Lower bounds from smaller clusters, for t d μ⁻ e⁻

Four point charges move in continuous three-dimensional space, with H = Σ pᵢ²/2mᵢ + Σᵢ<ⱼ qᵢqⱼ/rᵢⱼ and ħ = 1. Particles 1 to 4 are t, d, μ⁻, e⁻, with charges +1, +1, −1, −1 and masses 5496.9, 3670.5, 206.77, 1 in electron masses, so that energies are in hartree. Only Coulomb forces act, and nothing decays. E is the bottom of the spectrum, at zero total momentum. Labels such as 13 name groups of particles. Bound E by splitting H.

Bounds are rounded outwards (lower ones down, upper ones up). Gaps, and percentages of them, come from the printed numbers.

If H is split into pieces, E is at least the sum of their ground energies. An attraction −g/r with kinetic energy νk²/2, where the momentum k is conjugate to the separation, has the ground energy −g²/(2ν). An isolated pair has ν = 1/mᵢ + 1/mⱼ:
attracting pairs | g | ν | energy alone
13 | 1 | 1/5496.9 + 1/206.77 | −99.64
14 | 1 | 1/5496.9 + 1 | −0.4999
23 | 1 | 1/3670.5 + 1/206.77 | −97.87
24 | 1 | 1/3670.5 + 1 | −0.4999

Drop the repulsions (12, 34) and divide each particle's kinetic energy equally among its attractions. Rounded down, the pairs get ν₁₃ = 0.002509; ν₁₄ = 0.5000; ν₂₃ = 0.002554; ν₂₄ = 0.5001, so E ≥ −½[1/0.002509 + 1/0.5000 + 1/0.002554 + 1/0.5001] ≥ −397.06. Better, particle 1 gives all to 13; 2 gives all to 23; 3 gives 0.51 to 13 and 0.49 to 23; 4 gives 0.5 to 14 and 0.5 to 24. Then ν₁₃ = 0.002648; ν₁₄ = ν₂₄ = 0.5; ν₂₃ = 0.002642, and E ≥ −½[1/0.002648 + 2 × 1/0.5 + 1/0.002642] ≥ −380.08.

At zero total momentum p₁ can be eliminated, and any combination Σcₙpₙ with cⱼ − cᵢ = 1 (and c₁ = 0) is conjugate to the separation of i and j. A semidefinite program picks
k₁₃ = 0.255p₂ + p₃ + 0.123p₄, ν₁₃ = 0.00326
k₁₄ = p₄, ν₁₄ = 0.499
k₂₃ = −0.271p₂ + 0.729p₃ − 0.091p₄, ν₂₃ = 0.00329
k₂₄ = p₄, ν₂₄ = 0.499
To five decimals, Σνk² is 0.00045p₂² + 0.00501p₃² + 0.99808p₄² + 0.00036p₂·p₃ + 0.00037p₂·p₄ + 0.00037p₃·p₄, and twice the kinetic energy is 0.00045p₂² + 0.00502p₃² + 1.00018p₄² + 0.00036p₂·p₃ + 0.00036p₂·p₄ + 0.00036p₃·p₄. Unrounded, the latter minus the former is positive semidefinite. So E ≥ −½[1/0.003260 + 2 × 1/0.499 + 1/0.003290] ≥ −307.36.

A triple can also keep part of a repulsion. Each takes a positive part of the kinetic form, which fixes its three ν (rounded here, with their shares of the isolated values; the rest of each is spent in triples that lack that pair). Its energy is at least inf (hφ)/φ for its Hamiltonian h and any φ > 0 (Barta). Here log φ is a polynomial of 255 terms in compactified distances, and Bernstein expansions verify the infimum. With optimized shares:
134: potential −0.008/r₁₃ − 1/r₁₄ + 0.497/r₃₄, with ν₁₃ = 0.00004205 (0.84%), ν₁₄ = 0.49324917 (49%), ν₃₄ = 0.49263785 (49%). No φ was verified here, but without repulsion a splitting into pairs, with the unrounded ν, puts it above −3.532.
234: potential −0.008/r₂₃ − 1/r₂₄ + 0.503/r₃₄, with ν₂₃ = 0.00004279 (0.84%), ν₂₄ = 0.50661743 (51%), ν₃₄ = 0.50714770 (50%). No φ was verified here, but without repulsion a splitting into pairs, with the unrounded ν, puts it above −3.454.
123: potential −0.992/r₁₃ − 0.992/r₂₃ + 1/r₁₂, with ν₁₃ = 0.004970 (99%), ν₂₃ = 0.005059 (99%), ν₁₂ = 0.000423 (93%). Its pair 13 alone would have −99.00, and the triple is above −110.441.
No attraction goes to 124. So E ≥ −3.532 − 3.454 − 110.441 ≥ −117.43.

Alternatively, keep all six forces. At each distance R of its nuclei, a hydrogen molecule's electrons lie above the clamped curve W(R), which includes 1/R and is bounded below separately. Let −ε(s) be the resulting lower bound on the nuclear motion sk²/2 + W, so that ε(0) = 1.1746. Let 3 and 4 play the molecule's electrons, with an inverse mass of at least a = 0.004836, and keep only the relative motion of 1 and 2, whose inverse masses, rounded down, add up to ν = 0.0004543. Scaling gives s = ν/a ≥ 0.093, and E ≥ −ε/a = −1.0919/0.004836 ≥ −225.79. Better, give a share θ of the whole potential to this molecule, with a = 0.004836, and the rest to a second, of opposite charges, in which 1 and 2 play the electrons, with inverse mass b = 0.0001335. What is left lets the nuclei vibrate with s = (0.0004543 − 2b)/a ≥ 0.038 and (1.004836 − 2a)/b ≥ 7400. So E ≥ −1.1194θ²/a − 1.0118(1 − θ)²/b, whose maximum, near θ = 0.970, is at least −224.62. The value ε = 1.0118 isn't set by the well, but is all that is proved about W beyond R = 170.

From above, 200 correlated Gaussians give E ≤ −111.86, in ball arithmetic. Relative to that energy:
pieces | E ≥ | gap | seconds
pairs, equal shares | −397.06 | 255% | –
pairs, tuned shares | −380.08 | 240% | –
pairs, mixed momenta | −307.36 | 175% | 0.06
triples | −117.43 | 5.0% | 250
one hydrogen molecule | −225.79 | 102% | –
two hydrogen molecules | −224.62 | 101% | –
Thus −117.43 ≤ E ≤ −111.86, from the row for triples. Triples close 97% of the gap that pairs leave.

The rest is uncertified. The triples' own trial energies add up to −112.11, so up to about 96% of their gap comes from bounding them, and the rest from the splitting. With the repulsions dropped, the best triples would give about −293. In the Gaussian state the repulsion is 83.5 (12) and 1.00 (34), or 43% of the pairs' gap of 195.50. Each triple's mean in that state exceeds its bound. The last column is the loss, relative to |E|, of the best splitting without that triple and its copies.
triple | mean | excess, over all copies | loss without it
134 | −0.864 | 2.668 | under 0.5%
234 | −0.829 | 2.625 | under 0.5%
123 | −110.171 | 0.270 | 172%

The relaxations' optimal ⟨1/r⟩, beside the Gaussian state's:
pairs | coupling | pairs' optimum | triples' optimum | Gaussians
12 | +1 | dropped | 83 | 83.5
13 | −1 | 307 | 160 | 157
14 | −1 | 2.00 | 1.2 | 1.00
23 | −1 | 304 | 150 | 149
24 | −1 | 2.00 | 1.2 | 1.00
34 | +1 | dropped | under 0.8 | 1.00